Rotational levels of ⁷Li¹²C⁻ up to J = 32

For the ³Σ⁻ state of ⁷Li¹²C⁻, with electron spin ignored, let ρ = r/(2.015 Å) > 0 be the scaled bond length and z = 1 − 1/ρ. At rotational quantum number J, in cm⁻¹,

H_J = 0.9378(−d²/dρ² + J(J + 1)/ρ²) + V, V = 73600z² − 59000z³ − 52000z⁴ − 12000z⁵ + 350000z⁶.

The constant B = 0.9378 belongs to the reduced mass 4.4274 u. V was fitted to B3LYP/def2-TZVPPD energies from 1.67 to 2.72 Å (rms error 2 cm⁻¹ about its unrounded minimum) and made to keep a single well outside that range; the rounded numbers define H_J.

Bound the lowest eigenvalue E(J) for J ≤ 32, and the rotational constant B₀ = 0.9378⟨1/ρ²⟩ of the J = 0 state. All claims are about this model, not about experiment.

Bounds, including the coefficients of linear ones, the range of B₀'s percentage change and any figure marked "at least", are rounded outwards (lower ones down, upper ones up). Gaps and percentages come from the printed numbers.

By Sturm's theorem V ≥ 49620z² for all z < 1. The right side is Kratzer's potential, 49620/ρ² − 99240/ρ + 49620. Its 1/ρ² term joins the centrifugal one, leaving a Coulomb problem at any J. With g = 49620/0.9378 = 52911.0685 and n = ½ + √(g + (J + ½)²),

E(J) ≥ 49620·(1 − g/n²).

At J = 0, n = 230.524604 and E ≥ 215.2; at J = 32, n = 232.808671 and E ≥ 1179.9. The curve 49400z², also under V and with its own g = 52676.4769, gives a lower bound β on the next level when n is raised by 1.

Trial functions ρ^p exp(−bρ) have rational moments. For J = 0 take p = 279.6 and b = 278, so that (559.2 − k)⟨zᵏ⁺¹⟩ = (3.2 − 2k)⟨zᵏ⟩ + k⟨zᵏ⁻¹⟩ and ⟨z⟩ = 0.00572, ⟨z²⟩ = 0.00180377, ⟨z³⟩ = 1.795×10⁻⁵, ⟨z⁴⟩ = 9.64×10⁻⁶, ⟨z⁵⟩ = 4.60×10⁻⁸ and ⟨z⁶⟩ = 8.64×10⁻⁸. The kinetic energy is 0.9378·278²/558.2 = 129.840 and ⟨V⟩ = 132.758 − 1.059 − 0.501 − 0.001 + 0.030. The sum ε, rounded up below, is an upper bound, and with the variance σ² Temple's lower bound is ε − σ²/(β − ε).

J | Kratzer's bound | p | b | ε | σ² | β | Temple's bound
0 | 215.2 | 279.6 | 278 | 261.07 | 119 | 639.6 | 260.75
8 | 282.2 | 278.86 | 277 | 327.88 | 122 | 705.7 | 327.55
16 | 467.3 | 278.6 | 276 | 512.81 | 121 | 888.5 | 512.47
24 | 768.0 | 277.7 | 274 | 814.01 | 123 | 1185.2 | 813.67
32 | 1179.9 | 276.3 | 271 | 1228.51 | 125 | 1591.8 | 1228.15

At J = 32 the gap between the bounds, relative to the rotational energy 967.4, is 5.0% with Kratzer's curve (200 ms) and 0.037% with Temple's (60 ms, given β). Mixing in the powers ρ^(p−2) to ρ^(p+2) gives [1228.41954, 1228.41981], or 2.8×10⁻⁵% (4 ms, given β, p and b), and with ρ^(p−4) to ρ^(p+4) the gap is 1.0×10⁻⁷% (8 ms). Those nine functions give 260.991035 ≤ E(0) ≤ 260.991036, 327.797900 ≤ E(8) ≤ 327.797901, 512.721952 ≤ E(16) ≤ 512.721953, 813.929070 ≤ E(24) ≤ 813.929071 and 1228.419773 ≤ E(32) ≤ 1228.419774.

H_J is linear in λ = J(J + 1), so E is a minimum of linear functions and concave in λ. It lies above the chord from λ = 0 to 1056, and below the line given by the J = 0 trial function, whose ⟨1/ρ²⟩ is 556²/(559.2·558.2). For all 33 values of J at once,

260.991 + 0.916125λ ≤ E(J) ≤ 261.07 + 0.928759λ.

At J = 16 (λ = 272) this reads 510.177 ≤ E ≤ 513.692448. The chord loses 2.5 there, against 45 for Kratzer's curve.

B₀ is the slope at λ = 0, so it lies between the slopes of the chords on either side. The operator is just as well defined for the unphysical λ = ±¼. Thirteen functions give E ≥ 260.75885086 at λ = −¼, E ≤ 260.99103530 at 0 and E ≥ 261.22321823 at ¼, so 0.9287317 ≤ B₀ ≤ 0.9287378. Zero-point motion thus changes the rotational constant of ⁷Li¹²C⁻ by −0.9670% to −0.9663%. Dunham's first-order estimate, with ω = 2√(0.9378·73600) and a₁ = −59000/73600 − 2, is B + 3B²(1 + a₁)/ω = 0.9287534, too high by at least 1.5×10⁻⁵.

Concavity also makes the rigid rotor E(0) + B₀λ an upper bound. Its certified excess, beside the usual centrifugal estimate (0.9378²/73600)λ², is:

J | excess | estimate
8 | [0.06181, 0.06226] | 0.061945
16 | [0.8841, 0.8858] | 0.8840574
24 | [4.3009, 4.3047] | 4.30175
32 | [13.3119, 13.3184] | 13.32510

At J = 32 the estimate is too high by at least 0.0067.

Gaps and ratios use the printed bounds unless stated. Intermediate decimals and uncertified values are each rounded from full precision.